Sharing the kinetic energy among the terms of the potential −2/r^(3/2) − 2/√r + r²

In the continuum in three dimensions, H = −∇² + V(r) (ħ = 1, mass ½), with V(r) = −2/r^(3/2) − 2/√r + r². Bound the lowest level E for ℓ = 0, ℓ = 4 and ℓ = 6 by splitting H into three one-term problems. Errors, in brackets, are relative to the kinetic energy.

Bounds are rounded outwards (lower ones down, upper ones up), and the scaled levels ε are rounded down. Errors come from the printed numbers.

Give each term a share x of T = −∇². The lowest level of a sum is at least the sum of the lowest levels, which by scaling are 16ε/x³ for −2/r^(3/2), 2^(4/3) ε/x^(1/3) for −2/√r and √x ε for r². Each ε is the level for coefficients of unit size. It depends on λ, where the centrifugal term is (λ² − ¼)/r². For r², ε = 2 + 2λ. Validated node counts bound ε from below in the other cases. The best shares make ⟨T⟩ equal in the pieces' own ground states. Next, λ²/r² can have its own shares y, so that a piece's kinetic part is proportional to x(−d²/dr² − 1/(4r²)) + yλ²/r², and its own λ is λ√(y/x). The best y make the pieces agree on ⟨1/r²⟩ too. Moments are uncertified, as is a piece's slack, which is its energy in the true state minus its lowest level. Errors are measured from the middle of the true level's interval.

For ℓ = 0, λ = 0.5, and the true level has −8.2036 < E < −8.2035, ⟨T⟩ ≈ 18.5 and ⟨1/r²⟩ ≈ 43.6. With ε = −0.29863, −0.438042 and 3, equal shares give −129.0 − 1.6 + 1.7, or E ≥ −129 (653%), and ⟨T⟩ ≈ 1160, 1.59 and 2.60. Shares 0.94002, 0.0533 and 0.00668 give −5.7523 − 2.9330 + 0.2452, or E ≥ −8.45 (1.3%), with ⟨T⟩ ≈ 18.4, 18.3 and 18.4, and ⟨1/r²⟩ ≈ 44.3, 32.5 and 24.5. With both kinds of share:
term | x | y | own λ | ε | level | ⟨1/r²⟩ | share of slack
−2/r^(3/2) | 0.893 | 0.97139 | 0.52148 | −0.256164 | −5.756 | 43.5 | 14%
−2/√r | 0.089 | 0.0265 | 0.27283 | −0.508766 | −2.871 | 43.6 | 34%
r² | 0.018 | 0.00211 | 0.17119 | 2.34237 | 0.314 | 43.5 | 52%
This sums to E ≥ −8.32 (0.63%), so y removes 53% of the error. The radial function exp(−½r/b) has ⟨H⟩ ≈ 0.25/b² − 0.886227/b^(3/2) − 1.32934/√b + 12b². At b = 0.123 that is 16.525 − 20.544 − 3.790 + 0.182, so E ≤ −7.62 (3.2%). The radial function exp(−½(r/b)^0.74) has ⟨H⟩ ≈ 0.0603332/b² − 0.314975/b^(3/2) − 0.906975/√b + 71.3958b². At b = 0.0572 that is 18.4401 − 23.0241 − 3.7923 + 0.2336, so E ≤ −8.142 (0.33%).

For ℓ = 4, λ = 4.5, and the true level has 8.985815 < E < 8.985816, ⟨T⟩ ≈ 5.94 and ⟨1/r²⟩ ≈ 0.243. With ε = −0.00000809249, −0.159171 and 11, equal shares give −0.0035 − 0.5785 + 6.3509, or E ≥ 5.76 (54%), and ⟨T⟩ ≈ 0.0315, 0.578 and 9.53. Shares 0.0899, 0.058 and 0.8521 give −0.1782 − 1.0362 + 10.1540, or E ≥ 8.939 (0.79%), with ⟨T⟩ ≈ 5.95, 5.95 and 5.96, and ⟨1/r²⟩ ≈ 0.273, 0.259 and 0.241. With both kinds of share:
term | x | y | own λ | ε | level | ⟨1/r²⟩
−2/r^(3/2) | 0.014 | 0.1 | 12.027 | −0.0000000293049 | −0.17087 | 0.246
−2/√r | 0.028 | 0.064 | 6.8034 | −0.12423 | −1.03089 | 0.243
r² | 0.958 | 0.836 | 4.2037 | 10.4074 | 10.18650 | 0.243
This sums to E ≥ 8.9847 (0.019%), so y removes 98% of the error. The radial function r⁴ exp(−½(r/b)^1.9) has ⟨H⟩ ≈ 4.743793/b² − 0.5705364/b^(3/2) − 1.29829/√b + 6.379558b². At b = 0.893 that is 5.948710 − 0.676093 − 1.373871 + 5.087372, so E ≤ 8.98612 (0.0051%).

For ℓ = 6, λ = 6.5, and the true level has 13.264258 < E < 13.264259, ⟨T⟩ ≈ 7.85 and ⟨1/r²⟩ ≈ 0.162. With ε = −0.00000101928, −0.127737 and 15, equal shares give −0.0004 − 0.464 + 8.660, or E ≥ 8.19 (65%), and ⟨T⟩ ≈ 0.00396, 0.464 and 13.0. Shares 0.0499, 0.0399 and 0.9102 give −0.1313 − 0.9420 + 14.3107, or E ≥ 13.237 (0.35%), with ⟨T⟩ ≈ 7.89, 7.87 and 7.86, and ⟨1/r²⟩ ≈ 0.177, 0.170 and 0.161. With both kinds of share:
term | x | y | own λ | ε | level | ⟨1/r²⟩
−2/r^(3/2) | 0.0073 | 0.054 | 17.679 | −0.00000000306853 | −0.126207 | 0.163
−2/√r | 0.018 | 0.0431 | 10.058 | −0.0974759 | −0.937230 | 0.162
r² | 0.9747 | 0.9029 | 6.2560 | 14.512 | 14.327247 | 0.162
This sums to E ≥ 13.26381 (0.0057%), so y removes 98% of the error. The radial function r⁶ exp(−½(r/b)^1.9) has ⟨H⟩ ≈ 6.371052/b² − 0.430267/b^(3/2) − 1.186682/√b + 8.8319075b². At b = 0.901 that is 7.848047 − 0.503096 − 1.250178 + 7.169751, so E ≤ 13.26453 (0.0035%).